Two-electron density-matrix bounds for CPO⁻, (8e, 8o)

The model geometry is linear, with these bond lengths in Å: C–P 1.60; P–O 1.53. H is the Coulomb Hamiltonian of 8 electrons in the 8 natural orbitals of a ¹A₁ CASSCF/cc-pVTZ solution, with 11 inner orbitals (7 a₁, 2 b₁, 2 b₂) kept full. This finite model is defined by its integrals in double precision, and its lower bounds say nothing about the continuum.

Orbitals (C2v labels; main atomic weights; outer means beyond the valence shells):
1 (a₁): σ(P–O); O 2p 57%, P 3s 21%
2 (a₁): mixed σ; C 2p 47%, P 3s 19%, C 2s 15%
3 (b₁), 4 (b₂): π(C–P); C 2p 51%, P 3p 41%
5 (b₁), 6 (b₂): π*(C–P); C 2p 49%, P 3p 43%
7 (a₁): σ*(C–P, P–O); C 2p 37%, P 3s 34%
8 (a₁): partly outer σ

The determinant Φ with occupations |22220000⟩ lies at −453.3830 hartree. E is H's lowest singlet eigenvalue, in millihartree (mEh) from there, and −E will be called the correlation energy. How closely does each positivity condition bound E, and what does it forbid?

Energy bounds are rounded outwards (lower ones down, upper ones up). The gaps and percentages that follow come from the printed numbers, and are rounded down where marked ≥.

⟨H⟩ is linear in the one- and two-electron density matrices (the moments), so its minimum under conditions that every state obeys is a lower bound, here certified in interval arithmetic. The minimizing moments are called the optimum. With annihilators a, occupations n = a†a and their total N, ⟨B†B⟩ ≥ 0 for any linear combination B of monomials aa (D), a†a† (Q) or a†a (G). For aaa (T1) or a†aa (T2), the three-electron terms cancel in ⟨B†B + BB†⟩ ≥ 0. The moments are spin-invariant, and obey the sum rules ⟨X(N − 8)⟩ = ⟨XS_z⟩ = 0 for X = 1 or a†a. So the 8 electrons form 10 singlet and 18 triplet pairs, as do the 8 holes. The 352 distinct moments fill blocks of these sizes.
operators | A₁ | A₂ | B₁ | B₂
D, Q, spin 0 | 16 | 4 | 8 | 8
D, Q, spin 1 | 8 | 4 | 8 | 8
G, spin 0 | 24 | 8 | 16 | 16
G, spin 1 | 24 | 8 | 16 | 16
T1, spin 1/2 | 52 | 32 | 42 | 42
T1, spin 3/2 | 12 | 16 | 14 | 14
T2, spin 1/2 | 160 | 96 | 128 | 128
T2, spin 3/2 | 64 | 48 | 56 | 56

H couples Φ by V = 164 mEh to a function with occupations |21121010⟩ that lies Δ = 841 above it, so those two alone reach about Δ/2 − √(V² + Δ²/4) = −31. Full CI (492 ¹A₁ functions) gives a state Ψ with the leading weights |22220000⟩ 0.885, |21121010⟩ 0.017, |21210110⟩ 0.017, |22111100⟩ 0.017, |22022000⟩ 0.015, |22200200⟩ 0.015 and occupations 1.983, 1.925, 1.924, 1.924, 0.079, 0.079, 0.077, 0.010. Ψ proves E ≤ −132.593 and is numerically exact, so a lower bound's gap to that is its own slack. Among cheaper upper bounds, CISD (51 functions) gives −119.0, CISDT (159 functions) gives −120.2 and CISDTQ (333 functions) gives −131.94.

In the ladder, Pauli caps each spin orbital at one electron. An eigenvalue is the least value of a condition's mean square over B with coefficients of norm 1, and the last column has those below −10⁻⁵ of the next two conditions, at each optimum.
conditions | E ≥ | gap | gap over −E | seconds | eigenvalues
D | −4841 | 4708.407 | 3551% | 0.06 | Q −3.0, G −12
D+Pauli | −2837 | 2704.407 | 2040% | 0.07 | Q −1.0, G −5.7
DQ | −816 | 683.407 | 515% | 0.1 | G −1.8, T1 −0.41
DG | −152.48 | 19.887 | 15% | 0.2 | Q −0.079, T1 −0.077
DQG | −145.86 | 13.267 | 10% | 0.2 | T1 −0.015, T2 −0.020
DQG+T1 | −138.62 | 6.027 | 4.5% | 0.4 | T2 −0.0045
DQG+T2 | −133.769 | 1.176 | 0.89% | 2.1 | –
DQG+T1+T2 | −133.769 | 1.176 | 0.89% | 2.2 | –

D alone lets orbital 1 [σ(P–O)] hold 3.69 electrons, and Pauli closes 43% of the D gap.

The D+Pauli optimum violates Q, for example on orbital 1 [σ(P–O)]. For B = a†₁↑a†₁↓, B†B = (1−n₁↑)(1−n₁↓) = 1 − n₁↑ − n₁↓ + n₁↑n₁↓ has the mean 0.006 in Ψ, but −0.949 in that optimum. In all, Q closes 75% of the D+Pauli gap. Imposing this inequality alone gives E ≥ −2558, or 14% of the gain from Q.

The DQ optimum violates G, for example on orbitals 3, 4 [π(C–P)] and 5, 6 [π*(C–P)]. Take B₁ = a†₃↑a₄↑ and B₂ = a†₅↓a₆↓.
rounded mean of | Ψ | DQ
B₁†B₁ = (1−n₃↑)n₄↑ = n₄↑ − n₃↑n₄↑ | 0.034 | −0.031
B₂†B₂ = (1−n₅↓)n₆↓ = n₆↓ − n₅↓n₆↓ | 0.035 | −0.035
B₁†B₂ = a†₄↑a₃↑a†₅↓a₆↓ = a†₄↑a†₅↓a₆↓a₃↑ | −0.010 | −0.093
The last column's −0.035 for B₂ is already impossible, and the cross term makes it worse. For B = B₁ + B₂, ⟨B†B⟩ = −0.031 − 0.035 − 2×0.093 = −0.252, against 0.049 in Ψ. In all, G closes 98% of the DQ gap. Imposing this 2×2 block alone gains next to nothing. All of G on these 4 orbitals gives E ≥ −734, or 12% of the gain from G.

The DG optimum violates Q, for example on orbitals 2 [mixed σ] and 7 [σ*(C–P, P–O)]. Take B₁ = a†₇↑a†₇↓ and B₂ = a†₂↑a†₂↓.
rounded mean of | Ψ | DG
B₁†B₁ = (1−n₇↑)(1−n₇↓) = 1 − n₇↑ − n₇↓ + n₇↑n₇↓ | 0.941 | 0.937
B₂†B₂ = (1−n₂↑)(1−n₂↓) = 1 − n₂↑ − n₂↓ + n₂↑n₂↓ | 0.017 | 0.007
B₁†B₂ = a₇↓a₇↑a†₂↑a†₂↓ = a†₂↑a†₂↓a₇↓a₇↑ | −0.105 | −0.128
In the last column the cross term's size exceeds the Cauchy–Schwarz limit √(0.937×0.007) = 0.081. For B = B₁ + 5B₂, ⟨B†B⟩ = 0.937 + 25×0.007 − 10×0.128 = −0.168, against 0.316 in Ψ. In all, Q closes 33% of the DG gap. Imposing this 2×2 block alone gives E ≥ −152.37, or 1.7% of the gain from Q. All of Q on these 2 orbitals gives E ≥ −152.37, or 1.7% of that gain.

The DQG optimum violates T1, for example on orbitals 2 [mixed σ], 3 [π(C–P)] and 5 [π*(C–P)]. Take B₁ = a₅↑a₂↓a₂↑ and B₂ = a₅↑a₃↓a₃↑ (braces are anticommutators).
rounded mean of | Ψ | DQG
{B₁†, B₁} = n₂↑n₂↓n₅↑ + (1−n₂↑)(1−n₂↓)(1−n₅↑) = 1 − n₂↑ − n₂↓ − n₅↑ + n₂↑n₂↓ + n₂↑n₅↑ + n₂↓n₅↑ | 0.038 | 0.038
{B₂†, B₂} = n₃↑n₃↓n₅↑ + (1−n₃↑)(1−n₃↓)(1−n₅↑) | 0.004 | 0.001
{B₁†, B₂} = [n₅↑ + (1−n₅↑)]a†₂↑a†₂↓a₃↓a₃↑ = a†₂↑a†₂↓a₃↓a₃↑ | 0.010 | 0.016
In the last column the cross term's size exceeds the Cauchy–Schwarz limit √(0.038×0.001) = 0.006. For B = B₁ − 2B₂, ⟨B†B + BB†⟩ = 0.038 + 4×0.001 − 4×0.016 = −0.022, against 0.014 in Ψ. In all, T1 closes 55% of the DQG gap. Imposing this 2×2 block alone gives E ≥ −145.82, or 0.6% of the gain from T1. All of T1 on these 3 orbitals gives E ≥ −145.82, or 0.6% of that gain.

The DQG optimum violates T2, for example on orbitals 4 [π(C–P)] and 5, 6 [π*(C–P)]. Take B₁ = a†₅↓a₆↑a₄↓ and B₂ = a†₅↑a₆↑a₄↑.
rounded mean of | Ψ | DQG
{B₁†, B₁} = n₄↓(1−n₅↓)n₆↑ + (1−n₄↓)n₅↓(1−n₆↑) = n₅↓ − n₄↓n₅↓ + n₄↓n₆↑ − n₅↓n₆↑ | 0.014 | 0.004
{B₂†, B₂} = n₄↑(1−n₅↑)n₆↑ + (1−n₄↑)n₅↑(1−n₆↑) | 0.007 | 0.000
{B₁†, B₂} = −[n₆↑ + (1−n₆↑)]a†₄↓a†₅↑a₅↓a₄↑ = −a†₄↓a†₅↑a₅↓a₄↑ | −0.003 | −0.006
In the last column B₂ has a mean square of about zero, which by Cauchy–Schwarz leaves no room for such a cross term. For B = B₁ + B₂, ⟨B†B + BB†⟩ = 0.004 + 0.000 − 2×0.006 = −0.008, against 0.015 in Ψ. In all, T2 closes 91% of the DQG gap. Imposing this 2×2 block alone gives E ≥ −145.73, or 1.1% of the gain from T2. All of T2 on these 3 orbitals gives E ≥ −145.70, or 1.3% of that gain.

The DQG+T1 optimum violates T2, for example on orbitals 1 [σ(P–O)], 2 [mixed σ], 5, 6 [π*(C–P)] and 7 [σ*(C–P, P–O)]. Take B₁ = a†₆↓a₇↑a₆↑, B₂ = a†₅↓a₇↑a₅↑, B₃ = a†₂↓a₇↑a₂↑ and B₄ = a†₁↓a₇↑a₁↑.
rounded mean of | Ψ | DQG+T1
{B₁†, B₁} = n₆↑(1−n₆↓)n₇↑ + (1−n₆↑)n₆↓(1−n₇↑) = n₆↓ − n₆↑n₆↓ + n₆↑n₇↑ − n₆↓n₇↑ | 0.01215 | 0.01202
{B₂†, B₂} = n₅↑(1−n₅↓)n₇↑ + (1−n₅↑)n₅↓(1−n₇↑) | 0.01215 | 0.01202
{B₃†, B₃} = n₂↑(1−n₂↓)n₇↑ + (1−n₂↑)n₂↓(1−n₇↑) | 0.00918 | 0.00924
{B₄†, B₄} = n₁↑(1−n₁↓)n₇↑ + (1−n₁↑)n₁↓(1−n₇↑) | 0.00194 | 0.00127
{B₁†, B₂} = [n₇↑ + (1−n₇↑)]a†₅↓a†₆↑a₆↓a₅↑ = a†₅↓a†₆↑a₆↓a₅↑ | −0.00524 | −0.00707
{B₁†, B₃} = [n₇↑ + (1−n₇↑)]a†₂↓a†₆↑a₆↓a₂↑ = a†₂↓a†₆↑a₆↓a₂↑ | 0.00305 | 0.00454
{B₁†, B₄} = [n₇↑ + (1−n₇↑)]a†₁↓a†₆↑a₆↓a₁↑ = a†₁↓a†₆↑a₆↓a₁↑ | −0.00010 | 0.00010
{B₂†, B₃} = [n₇↑ + (1−n₇↑)]a†₂↓a†₅↑a₅↓a₂↑ = a†₂↓a†₅↑a₅↓a₂↑ | 0.00305 | 0.00454
{B₂†, B₄} = [n₇↑ + (1−n₇↑)]a†₁↓a†₅↑a₅↓a₁↑ = a†₁↓a†₅↑a₅↓a₁↑ | −0.00010 | 0.00010
{B₃†, B₄} = [n₇↑ + (1−n₇↑)]a†₁↓a†₂↑a₂↓a₁↑ = a†₁↓a†₂↑a₂↓a₁↑ | −0.00164 | −0.00173
For B = B₁ + B₂ − B₃ − B₄, the last column gives ⟨B†B + BB†⟩ = 0.01202 + 0.01202 + 0.00924 + 0.00127 − 2×0.00707 − 2×0.00454 − 2×0.00010 − 2×0.00454 − 2×0.00010 − 2×0.00173 = −0.00161, against 0.00986 in Ψ. In all, T2 closes 80% of the DQG+T1 gap. Imposing this 4×4 block alone gains next to nothing. All of T2 on these 5 orbitals gives E ≥ −138.52, or 2.1% of the gain from T2.

The optima's moments, here and above, are uncertified. In this selection, n with no arrow counts both spins, and S is an orbital's spin.
rounded mean of | Ψ | DQG+T1+T2 | DQG+T1 | DQG | DQ
n₁ | 1.983 | 1.983 | 1.982 | 1.980 | 1.739
n₂ | 1.925 | 1.923 | 1.919 | 1.914 | 1.415
n₃, n₄ | 1.924 | 1.921 | 1.914 | 1.909 | 1.482
n₅, n₆ | 0.079 | 0.082 | 0.086 | 0.091 | 0.518
n₇ | 0.077 | 0.079 | 0.087 | 0.093 | 0.675
n₈ | 0.010 | 0.010 | 0.011 | 0.013 | 0.171
a†₅↑a†₅↓a₃↓a₃↑ | −0.127 | −0.129 | −0.135 | −0.135 | −0.357
a†₇↑a†₇↓a₂↓a₂↑ | −0.105 | −0.106 | −0.111 | −0.110 | −0.334
a†₅↑a†₅↓a₂↓a₂↑ | −0.043 | −0.043 | −0.042 | −0.075 | −0.055
S₃·S₅ | −0.019 | −0.019 | −0.020 | −0.018 | −0.020
S₂·S₇ | −0.017 | −0.017 | −0.019 | −0.018 | −0.042

So −133.769 ≤ E ≤ −132.593. CISD provably holds at least 119.0/145.86 ≥ 81.5% of the correlation energy by DQG, and 119.0/133.769 ≥ 88.9% by DQG+T1+T2.